The magnetization curve of a spin-(1, ½, ½) Heisenberg strip with three sites, one triangle and three squares per cell

Each cell n ∈ ℤ has spins aₙ, bₙ and cₙ of lengths 1, ½ and ½ (ħ = 1), and

H = H₀ − h Sᶻ_total, with H₀ = Σₙ [aₙ·bₙ + aₙ·cₙ + 0.25 (aₙ·aₙ₊₁ + cₙ·bₙ₊₁) + bₙ·aₙ₊₁ + cₙ·cₙ₊₁].

Bound M, the ground state's Sᶻ per cell, for h ≥ 0.

Bounds on energies, M and h are rounded outwards (lower ones down, upper ones up). Widths come from the printed bounds.

Let e(h) be the ground-state energy per cell. At h = 1.8, the translates of

K = 0.5 a₁·b₁ + 0.5 a₂·b₂ + 0.4 a₁·c₁ + 0.6 a₂·c₂ + 0.25 a₁·a₂ + b₁·a₂ + 0.25 c₁·b₂ + c₁·c₂ − 0.5 aᶻ₁ − 1.3 aᶻ₂ − 1.4 bᶻ₁ − 0.4 bᶻ₂ − 0.8 cᶻ₁ − cᶻ₂

add up to H. The lowest sectors of K begin at −2.968 for total Sᶻ = 0 (36 states), −3.150 for 1 (30), −3.162 for 2 (17) and −2.583 for 3 (6). So e(1.8) ≥ −3.162.

Below, L ≤ e comes in the same way from clusters of up to eight spins, with the best added operator that cancels between translates. These are separate certificates, which are not printed, and L(1.8) = −2.892 improves on the bound from K. A matrix-product state with ⟨H₀⟩ ≤ ε and magnetization m (both rounded safely) gives e ≤ U = ε − hm, rounded up. Reversing all spins shows that M ≥ 0 for h > 0. A ground state at h is a trial state at h′, so (h′ − h)M ≤ U(h) − L(h′), and the best h′ on each side gives the last column. A cluster certificate proves M = 2 for h > 3.594.

h | ε | m | U | L | proved M
0 | −2.1877 | 0 | −2.1877 | −2.226 | within ±0.17
0.3 | −2.172 | 0.0941 | −2.2002 | −2.24 | 0 to 0.29
0.6 | −2.1263 | 0.195 | −2.2433 | −2.285 | 0.02 to 0.46
0.9 | −1.8748 | 0.5 | −2.3248 | −2.379 | 0.14 to 0.61
1.2 | −1.8748 | 0.5 | −2.4748 | −2.521 | 0.31 to 0.70
1.5 | −1.8748 | 0.5 | −2.6248 | −2.685 | 0.40 to 0.87
1.8 | −1.5084 | 0.7191 | −2.8027 | −2.892 | 0.47 to 1.05
2.1 | −1.0758 | 0.942 | −3.054 | −3.143 | 0.61 to 1.17
2.4 | −0.9422 | 1.0042 | −3.3522 | −3.43 | 0.76 to 1.34
2.7 | −0.0987 | 1.3333 | −3.6986 | −3.753 | 0.92 to 1.54
3 | 0.3713 | 1.5 | −4.1287 | −4.16 | 1.25 to 1.69
3.3 | 0.9683 | 1.6868 | −4.5981 | −4.636 | 1.46 to 1.80
3.6 | 2.0625 | 2 | −5.1375 | −5.1375 | 2

The trial states stay at m ≈ 1/2 (1/4 of saturation) from h = 0.9 to 1.5, but with U − L up to 0.0602 there, M is held only loosely. The trial state at h = 0.9 has, averaged over n, ⟨aᶻₙ⟩ = 0.542, ⟨bᶻₙ⟩ = −0.090, ⟨cᶻₙ⟩ = 0.048, ⟨aₙ·bₙ⟩ = −0.617, ⟨aₙ·cₙ⟩ = −0.425, ⟨aₙ·aₙ₊₁⟩ = 0.360, ⟨bₙ·aₙ₊₁⟩ = −0.584, ⟨cₙ·bₙ₊₁⟩ = −0.059 and ⟨cₙ·cₙ₊₁⟩ = −0.324.

At h = 1.2, the rows 0.9 and 1.8 give (−2.379 + 2.4748)/0.3 ≤ M ≤ (−2.4748 + 2.892)/0.6. That interval depends on the cluster (a run of sites in the order a₁, b₁, c₁, a₂, …) as follows.

best of up to three clusters of each length, by the sum of both L | L(0.9) | L(1.8) | M(1.2) | width, as a part of saturation | time
c₁…a₃ | −2.653 | −3.242 | 0 to 1.28 | 64% | 0.2 s
b₁…a₃ | −2.559 | −3.054 | 0 to 0.97 | 49% | 0.2 s
c₁…c₃ | −2.407 | −2.912 | 0.22 to 0.73 | 26% | 0.5 s
first table (up to 8 spins) | −2.379 | −2.892 | 0.31 to 0.70 | 20% | 2 s

The rounded table can't prove an exactly flat plateau, but it limits how wide one can be. A state of magnetization M has ⟨H₀⟩ ≥ L + hM for every row of the first table. To be a ground state it must lie at or below every trial energy, which is possible only between the fields listed here for chosen values of M.

M | ⟨H₀⟩ ≥ | lowest h | highest h
0 | −2.226 | 0 | (−2.1263 + 2.226)/0.195 ≤ 0.52
1/2 | −1.921 | (−1.921 + 2.1263)/(0.5 − 0.195) ≥ 0.67 | (−1.5084 + 1.921)/(0.7191 − 0.5) ≤ 1.89
1 | −1.03 | (−1.03 + 1.5084)/(1 − 0.7191) ≥ 1.70 | (−0.0987 + 1.03)/(1.3333 − 1) ≤ 2.80